Delsarte–Yudin bounds for 59 particles on the sphere S² with the Yukawa repulsion exp(−3r)/r

N = 59 classical particles lie on the unit sphere in ℝ³, and r is the chord between two. The energy E sums exp(−3r)/r over all 1711 pairs, and E₀ is its minimum.

Bounds are rounded outwards (lower ones down, upper ones up). Gaps come from the printed bounds, and shares of the gap are rounded so that they add up.

Write exp(−3r)/r as f(t), with t = x·y = 1 − r²/2. The zonal polynomials of S² are P₁ = t, P₂ = (3t² − 1)/2, P₃ = (5t³ − 3t)/2, P₄ = (35t⁴ − 30t² + 3)/8, P₅ = (63t⁵ − 70t³ + 15t)/8, P₆ = (231t⁶ − 315t⁴ + 105t² − 5)/16, P₇ = (429t⁷ − 693t⁵ + 315t³ − 35t)/16, … By the addition theorem, each structure factor S_k = 1 + (2/59) Σ_pairs P_k(t) is a sum of squares. For h = Σ c_k P_k,
E = 1740.5 c₀ − 29.5 h(1) + Σ_pairs (f − h) + 29.5 Σ_(k≥1) c_k S_k,
so E₀ ≥ 1740.5 c₀ − 29.5 h(1) if h ≤ f and c₁, c₂, … ≥ 0.

Where should h touch f? The uniform moments are ⟨t^j⟩ = 0, 1/3, 0, 1/5, 0, 1/7, 0, 1/9, 0, … If S₁ to S_m vanished, a particle's 58 partners would have Σ t^j = 59⟨t^j⟩ − 1 = −1, 56/3, −1, 54/5, −1, 52/7, −1, 50/9, −1, … up to j = m. Rule m, the Gauss or Radau quadrature for these sums, puts w partners at each root t of a polynomial. As f's derivatives are nonnegative, its Hermite interpolant there is an h ≤ f. Each has c_k ≥ 0, and proves E₀ ≥ 29.5 Σ w f. The last column is the rule's own 1 + Σ w P_(m+1)(t), which no real configuration can make negative. The table skips some m, and its entries are calculated from the unrounded t and w.
m | polynomial | t (w) | f(t) | lower bound | S_(m+1)
1 | 58t + 1 | −0.017 (58) | 0.009714 | 16.6 | −28
2 | (t + 1)(171t − 53) | −1 (14.49), 0.310 (43.51) | 0.001239, 0.02509 | 32.7 | −30
3 | 165t² + 6t − 53 | −0.585 (28.95), 0.549 (29.05) | 0.002689, 0.06092 | 54.4 | −21
4 | (t + 1)(265t² − 94t − 53) | −1 (6.43), −0.304 (29.65), 0.658 (21.92) | 0.001239, 0.004876, 0.1014 | 70.0 | −22
7 | 1505t⁴ + 140t³ − 1230t² − 60t + 117 | −0.865 (10), −0.357 (18.76), 0.307 (18.81), 0.821 (10.43) | 0.001578, 0.004337, 0.02486, 0.2778 | 102.1 | −14
10 | (t + 1)(6699t⁵ − 1785t⁴ − 6090t³ + 1190t² + 1015t − 85) | −1 (1.57), −0.811 (9.04), −0.416 (13.75), 0.079 (14.82), 0.545 (12.09), 0.869 (6.74) | 0.001239, 0.001741, 0.003815, 0.01258, 0.06001, 0.4195 | 112.32 | −9.5
12 | (t + 1)(7293t⁶ − 594t⁵ − 8415t⁴ + 540t³ + 2295t² − 90t − 85) | −1 (1.09), −0.867 (6.43), −0.578 (10.32), −0.189 (12.31), 0.231 (12.09), 0.607 (9.8), 0.878 (5.95) | 0.001239, 0.001571, 0.002726, 0.006351, 0.01952, 0.07899, 0.4586 | 113.809 | −2.6
13 | degree 7 | −0.963 (2.81), −0.803 (6.61), −0.521 (9.85), −0.152 (11.67), 0.248 (11.59), 0.612 (9.56), 0.878 (5.9) | 0.001323, 0.001768, 0.003061, 0.006943, 0.02061, 0.08087, 0.4611 | 113.879 | 6.7
At m = 14, the rule has a root outside (−1, 1). Rule 13 has S₁₅ = 12, S₁₆ = −6.1, S₁₇ = −2.0, S₁₈ = 1.6, S₁₉ = −1.0.

For an explicit h of degree 7, round the nodes to −0.9, −0.9, −0.4, −0.4, 0.3, 0.3, 0.8, 0.8 (doubled where h is tangent). Calculated unrounded and shown to 4 decimals, f's divided differences are
order 0: 0.0015, 0.0015, 0.0039, 0.0039, 0.0243, 0.0243, 0.2371, 0.2371
order 1: 0.0027, 0.0049, 0.0085, 0.0291, 0.0789, 0.4257, 1.7175
order 2: 0.0045, 0.0071, 0.0294, 0.0712, 0.6935, 2.5837
order 3: 0.0051, 0.0186, 0.0598, 0.5185, 3.7805
order 4: 0.0112, 0.0344, 0.3823, 2.7183
order 5: 0.0193, 0.2047, 1.9467
order 6: 0.109, 1.0247
order 7: 0.5386
h = 0.0015 + 0.0027(t + 0.9) + 0.0045(t + 0.9)² + 0.0051(t + 0.9)²(t + 0.4) + 0.0112(t + 0.9)²(t + 0.4)² + 0.0193(t + 0.9)²(t + 0.4)²(t − 0.3) + 0.109(t + 0.9)²(t + 0.4)²(t − 0.3)² + 0.5386(t + 0.9)²(t + 0.4)²(t − 0.3)²(t − 0.8)
= 0.0062 + 0.0304t + 0.1196t² + 0.0387t³ − 0.3956t⁴ − 0.1181t⁵ + 0.7554t⁶ + 0.5386t⁷
= 0.0748 + 0.1826 P₁ + 0.2134 P₂ + 0.1915 P₃ + 0.145 P₄ + 0.0955 P₅ + 0.0523 P₆ + 0.0201 P₇.
Here f − h = (t + 0.9)²(t + 0.4)²(t − 0.3)²(t − 0.8)² f⁽⁸⁾(ξ)/40320 ≥ 0, h(1) = 0.9752 and E₀ ≥ 101.

Rule 13 violates S₁₆ ≥ 0. Linear programs go further, with h ≤ f proved in interval arithmetic.
degree | k > 13 held at S_k ≈ 0 | nearest shells t (w) with w ≥ 0.01, uncertified | lower bound | next S_k ≤ −0.002 (k ≤ 36) | seconds
16 | 16 | 0.252 (11.47), 0.613 (9.53), 0.878 (5.9) | 113.885 | S₁₇ = −8.2 | 0.09
17 | 16, 17 | 0.262 (10.93), 0.615 (9.43), 0.878 (5.88) | 113.900 | S₁₈ = −7.1 | 0.1
18 | 16, 17, 18 | 0.29 (8.96), 0.617 (9.24), 0.879 (5.87) | 113.918 | S₁₉ = −6.6 | 0.1
19 | 16, 17, 18, 19 | 0.363 (4.77), 0.622 (8.85), 0.879 (5.84) | 113.938 | S₂₀ = −5.4 | 0.1
36 | 16, 17, 18, 19, 20, 21, 22, 23, 27, 31, 32, 33, 34, 35, 36 | 0.553 (5.18), 0.653 (5.07), 0.879 (5.77) | 113.983 | – | 0.3

The best of 1000 numerical descents has, numerically, the point group C2, 30 kinds of site and the Delaunay coordinations 5 (×14), 6 (×43), 7 (×2), with t from −1 to 0.897. Its verified energy gives 113.983 ≤ E₀ ≤ 114.440. Relative to the upper bound, the gap is 85% at degree 1, 71% at 2, 52% at 3, 39% at 4, 11% at 7, 1.9% at 10, 0.55% at 12, 0.49% at 13, 0.48% at 16, 0.47% at 17, 0.46% at 18, 0.44% at 19 and 0.40% at 36.

Of the remaining gap of 0.457, Σ (f − h) supplies 35.9% (all shares are uncertified, and from unrounded values). Here the trial's pairs are assigned to the relaxed optimum's nearest shell in t, for the first 7 of 15:
r | partners, relaxed | partners, trial | share of gap
0.491 | 5.77 | 5.93 | 34.0%
0.833 | 5.07 | 4.71 | 1.5%
0.945 | 5.18 | 5.46 | 0.1%
1.147 | 0.52 | 1.97 | under 0.1%
1.225 | 8.20 | 5.93 | under 0.1%
1.332 | 3.71 | 4.81 | under 0.1%
1.479 | 2.03 | 2.78 | under 0.1%
The S_k supply 64.1%, with 23.8% from those that the next table leaves out. Forbidding P_k at degree 36 adds the last column to the relative gap. A 0 means zero within the solvers' tolerance.
k | c_k | relaxed S_k | trial S_k | share of gap | loss
1 | 0.246 | 0 | 5.1×10⁻⁹ | under 0.1% | 96%
2 | 0.308 | 0 | 3.3×10⁻⁵ | 0.1% | 80%
9 | 0.0543 | 0 | 0.017 | 6.0% | 4.9%
11 | 0.0156 | 0 | 0.024 | 2.4% | 1.2%
12 | 0.00630 | 0 | 0.25 | 10.2% | 0.30%
13 | 0.00161 | 0 | 1.9 | 19.9% | 0.020%
14 | 0 | 11 | 7.0 | 0% | 0
15 | 0 | 1.3 | 1.8 | 0% | 0
16 | 0.000636 | 0 | 0.40 | 1.7% | 0.045%

No slack term can exceed the gap, so a ground state has every r ≥ 0.26 (by interval bounds on the last f − h; the trial's least is 0.453) and S₁ ≤ 0.457/(29.5c₁) ≤ 0.063, or |Σx| ≤ 2.0.